Casimir bounds for Mn₄Ni₂ as a doubly bridged pair of triangles

Sites 1, 6 are Ni²⁺ (s = 1); sites 2, 3, 4, 5 are Mn²⁺ (s = 5/2). H = Σ J Sᵢ·Sⱼ over 8 bonds (model values, cm⁻¹):
J = 4 on 2–3, 4–5
J = 2 on 1–2, 1–3, 2–5, 3–4, 4–6, 5–6
Bound E₀, the lowest of its 11,664 energies, by splitting H into solvable pieces.

Bounds are rounded outwards (lower ones down, upper ones up). Gaps, the slack and its shares come from the printed numbers.

If H is a sum of pieces, E₀ is at least the sum of their lowest eigenvalues. S(A) sums the spins on the sites A, so S(A)² = Σ s(s+1) + 2Σ Sᵢ·Sⱼ. Two such spins of sizes a and b, coupled to c (written a ⊗ b → c), have S(A)·S(B) = [c(c+1) − a(a+1) − b(b+1)]/2. Images are under the 4 symmetries generated by (2 3)(4 5) and (1 6)(2 4)(3 5).

Minimizing each bond, E₀ ≥ −4×2×1×(5/2 + 1) − 2×4×(5/2)×(5/2 + 1) − 2×2×(5/2)×(5/2 + 1) = −133. That would need S₂·S(1,3,5) = −3.5 − 2×8.75 = −21, below its minimum −17.5.

A star is a site with some of its neighbours. A linear program shares the couplings among stars:
  S₂·S(1,3,5) ≥ −(5/2)×(6 + 1) = −17.5; likewise S₃·S(1,2,4), S₄·S(3,5,6) and S₅·S(2,4,6)
  S₂·S(1,3) ≥ −(5/2)×(7/2 + 1) = −11.25; likewise S₃·S(1,2), S₄·S(5,6) and S₅·S(4,6)
Pairs in several pieces get their full J: 2×1 = 2 on 1–2, 2–5; 4×1 = 4 on 2–3 (and pairs equivalent by symmetry). So E₀ ≥ −4×17.5 − 4×11.25 = −115. No weights do better: ⟨Sᵢ·Sⱼ⟩ = −2.5 on 1–2, 1–3, 4–6, 5–6; −8.75 on 2–3, 4–5; −6.25 on 2–5, 3–4 obeys all such inequalities at this energy. But it makes S(1,2,3)² = 19.5 + 2×(−2×2.5 − 8.75) = −8, below its minimum 0.

Adding triangles:
  S(1,2,3)² ≥ 0; likewise S(4,5,6)²
  S₂·S(3,5) ≥ −(5/2)×(5 + 1) = −15; likewise S₃·S(2,4), S₄·S(3,5) and S₅·S(2,4)
Pairs in several pieces get their full J: 2 + 2×1 = 4 on 2–3; 2×1 = 2 on 2–5 (and pairs equivalent by symmetry). Subtract the squares' s(s+1) terms, 2×2 + 4×8.75 = 39. So E₀ ≥ −4×15 − 39 = −99. Bicliques such as S(2,4)·S(3,5) gain nothing.

S(A)², S(B)² and S(A)·S(B) commute, so mixed pieces are solvable too, bonded or not:
  0.16 S(1,6)·S(2,3,4,5) + 0.24 S(2,3,4,5)² is least at 2 ⊗ 1 → 1: 0.16×(−3) + 0.24×2 = 0
  0.76 S₂·S(1,3,5) + 0.16 S(1,3,5)² is least at 5/2 ⊗ 5 → 5/2: 0.76×(−15) + 0.16×30 = −6.6 [4 images]
  0.76 S₁·S(2,3) + 0.76 S(2,3)² is least at 1 ⊗ 1 → 0: 0.76×(−2) + 0.76×2 = 0 [2 images]
  −0.48 S₁·S(4,5) + 0.24 S(4,5)² is least at 1 ⊗ 1 → 2: −0.48×1 + 0.24×2 = 0 [2 images]
  −1.12 S₂·S₄ ≥ −1.12×(5/2)×(5/2) = −7; likewise S₃·S₅
Pairs in several pieces get their full J: 2×0.76 + 0.32 + 0.16 = 2 on 1–2; 0.32 + 0.16 − 0.48 = 0 on 1–4; 1.52 + 2×0.76 + 2×0.48 = 4 on 2–3; 0.48 + 2×0.32 − 1.12 = 0 on 2–4; 2×0.76 + 0.48 = 2 on 2–5 (and pairs equivalent by symmetry). Subtract the squares' s(s+1) terms, 0.64×2 + 6.24×8.75 = 55.88. So E₀ ≥ −4×6.6 − 2×7 − 55.88 = −96.28.

Any state's mean energy bounds E₀ from above. A collinear state with 2, 4 down frustrates 1–3, 5–6 and gives −2×25 − 2×12.5 − 2×5 + 2×5 = −75. In a coupled state Sᵢ acts as gᵢS(A) (projection theorem), with g = 1 at first. Joining A to B adds the energy K times the product S(A)·S(B), where K = Σ J gᵢgⱼ over the bonds between them:
  Align S(2,4) to 5: g = 1/2.
  Align S(3,5) to 5: g = 1/2.
  S(2,4) with S(3,5), 5 ⊗ 5 → 0: product (0 − 30 − 30)/2 = −30, K = 2×4×(1/2)×(1/2) + 2×2×(1/2)×(1/2) = 3, energy −90.
  S₁ with S₆, 1 ⊗ 1 → 0: product (0 − 2 − 2)/2 = −2, K = 0, energy 0.
So E₀ ≤ −90, with S = 0.

method | certified E₀ | relative gap to −92.275
8 bonds | ≥ −133.000 | 44%
+ 18 stars | ≥ −115.000 | 25%
+ 2 triangles | ≥ −99.000 | 7.3%
+ 1 biclique | ≥ −99.000 | 7.3%
11 pieces as above | ≥ −96.280 | 4.3%
best mixed pieces found (<0.1 s) | ≥ −96.270 | 4.3%
SDP, ⟨O†O⟩ ≥ 0 for O linear in the spins (6 moments, <0.1 s) | ≥ −107.001 | 16%
SDP, O quadratic (45 moments, <0.1 s) | ≥ −92.937 | 0.72%
collinear | ≤ −75.000 | 19%
coupled | ≤ −90.000 | 2.5%
diagonalization (blocks ≤ 198, 0.1 s) | −92.276 to −92.275 | 0

Uncertified ⟨Sᵢ·Sⱼ⟩, averaged over images, in the ground state (coupled state in brackets): −0.36 (0.00) on 1–2, −7.74 (−7.50) on 2–3, −6.88 (−7.50) on 2–5. The last split's slack, −92.275 + 96.28 = 4.005, divides among its pieces by how far their means in that state (from unrounded correlations) exceed their minima:
piece | mean | minimum | share with images
0.76 S₁·S(2,3) + 0.76 S(2,3)² | 1.00 | 0 | 50%
0.76 S₂·S(1,3,5) + 0.16 S(1,3,5)² | −6.383 | −6.6 | 22%
−1.12 S₂·S₄ | −6.65 | −7 | 17%
−0.48 S₁·S(4,5) + 0.24 S(4,5)² | 0.21 | 0 | 10%
0.16 S(1,6)·S(2,3,4,5) + 0.24 S(2,3,4,5)² | 0.023 | 0 | 1%

Diagonalization finds S = 0 for the ground state. It puts other total spins, led by 1, above −91.917, so at least 0.358 cm⁻¹ higher.